Counting the levels of BH⁵⁺ under −25/18 at R = 1.2

An electron in ℝ³ has H = −½Δ − 5/r_A − 1/r_B in atomic units, with A and B fixed 1.2 apart. How many states, not counting spin, lie below E = −25/18?

Intervals for energies are rounded outwards (lower ends down, upper ends up). The percentage comes from the printed numbers.

The united atom, of charge 6, has n < 18/5 there, or 1 + 4 + 9 = 14 states. The classical phase space holds 15.0. None of this is a proof.

With ξ = (r_A+r_B)/1.2, η = (r_B−r_A)/1.2 and axial angular momentum ±m, 2r_Ar_B(H + 25/18) splits into
X = −∂(ξ²−1)∂ + m²/(ξ²−1) + (ξ²−1) − 7.2ξ and Y = −∂(1−η²)∂ + m²/(1−η²) + (1−η²) − 4.8η.
Its positive prefactor keeps the number of negative directions, so each pair of eigenvalues with αᵢ + βⱼ < 0 is one level under −25/18, whose united-atom name has l = j+m and n = i+l+1. On Laguerre and Legendre series X and Y are diagonal plus squares. Dropping all squares gives αᵢ ≥ 2(2i+m+1) − m²/4 − 16.56 and βⱼ ≥ l(l+1) − 4.8. Keeping the squares among the first N and L coefficients raises these floors, and setting the other coefficients to zero gives ceilings. That brackets the number of levels at each m:
N | L | m=0 | m=1 | m=2 | m≥3 | states | time
0 | 0 | 0–16 | 0–9 | 0–5 | 0–1 | 0–46 | 1 ms
2 | 3 | 5–13 | 3–5 | 1 | 0 | 13–25 | 3 ms
3 | 5 | 6–8 | 3 | 1 | 0 | 14–16 | 4 ms
4 | 7 | 6–7 | 3 | 1 | 0 | 14–15 | 5 ms
5 | 9 | 6 | 3 | 1 | 0 | 14 | 6 ms

Here are the eigenvalues, each certified to a unit in its last place, and the last β with which each α has a negative sum. All of them grow with m, so the first empty m ends the list.
m = 0: α = −10.6, −6.0, −0.7, 6.8, …; β = −1.8, 3.3, 7.0, 12.7, …. −10.6 pairs up to 7.0 (1sσ to 3dσ); −6.0 pairs up to 3.3 (2sσ, 3pσ); −0.7 pairs up to −1.8 (3sσ).
m = 1: α = −10.4, −4.5, 2.3, …; β = 1.7, 6.8, 12.7, …. −10.4 pairs up to 6.8 (2pπ, 3dπ); −4.5 pairs up to 1.7 (3pπ).
m = 2: α = −9.8, −2.8, …; β = 6.3, 12.7, …. −9.8 pairs up to 6.3 (3dδ).
m = 3: α = −9.0, …; β = 12.6, …. No sum is negative.
That makes exactly 6 + 2×(3 + 1) = 14 states.

The last level in is 3sσ, in [−1.73, −1.72], and the first out is 4dσ, in [−1.23, −1.22]. Phase space was 7.1% too high.

At R = 2.4, X's last terms become 4(ξ²−1) − 14.4ξ, and Y's 4(1−η²) − 9.6η.
m = 0: α = −14.3, −8.0, 1.4, 13.5, …; β = −4.4, 4.7, 10.0, 14.9, …. −14.3 pairs up to 10.0 (1sσ to 3dσ); −8.0 pairs up to 4.7 (2sσ, 3pσ); 1.4 pairs up to −4.4 (3sσ).
m = 1: α = −12.7, −4.2, 6.7, …; β = 1.0, 8.8, 14.9, …. −12.7 pairs up to 8.8 (2pπ, 3dπ); −4.2 pairs up to 1.0 (3pπ).
m = 2: α = −10.7, −0.5, …; β = 7.1, 14.7, …. −10.7 pairs up to 7.1 (3dδ).
m = 3: α = −8.4, …; β = 14.1, …. No sum is negative.
That makes exactly 6 + 2×(3 + 1) = 14 states.

At R = 4.8, X's last terms become 16(ξ²−1) − 28.8ξ, and Y's 16(1−η²) − 19.2η.
m = 0: α = −23.9, −10.7, 6.6, 27.0, …; β = −9.9, 7.1, 19.4, 23.3, 30.2, …. −23.9 pairs up to 23.3 (1sσ to 4fσ); −10.7 pairs up to 7.1 (2sσ, 3pσ); 6.6 pairs up to −9.9 (3sσ).
m = 1: α = −18.5, −3.0, 16.0, …; β = −0.5, 14.6, 24.2, …. −18.5 pairs up to 14.6 (2pπ, 3dπ); −3.0 pairs up to −0.5 (3pπ).
m = 2: α = −12.9, 4.7, …; β = 9.2, 22.4, …. −12.9 pairs up to 9.2 (3dδ).
m = 3: α = −7.0, …; β = 19.2, …. No sum is negative.
That makes exactly 7 + 2×(3 + 1) = 15 states. From R = 1.2, the list gains 4fσ.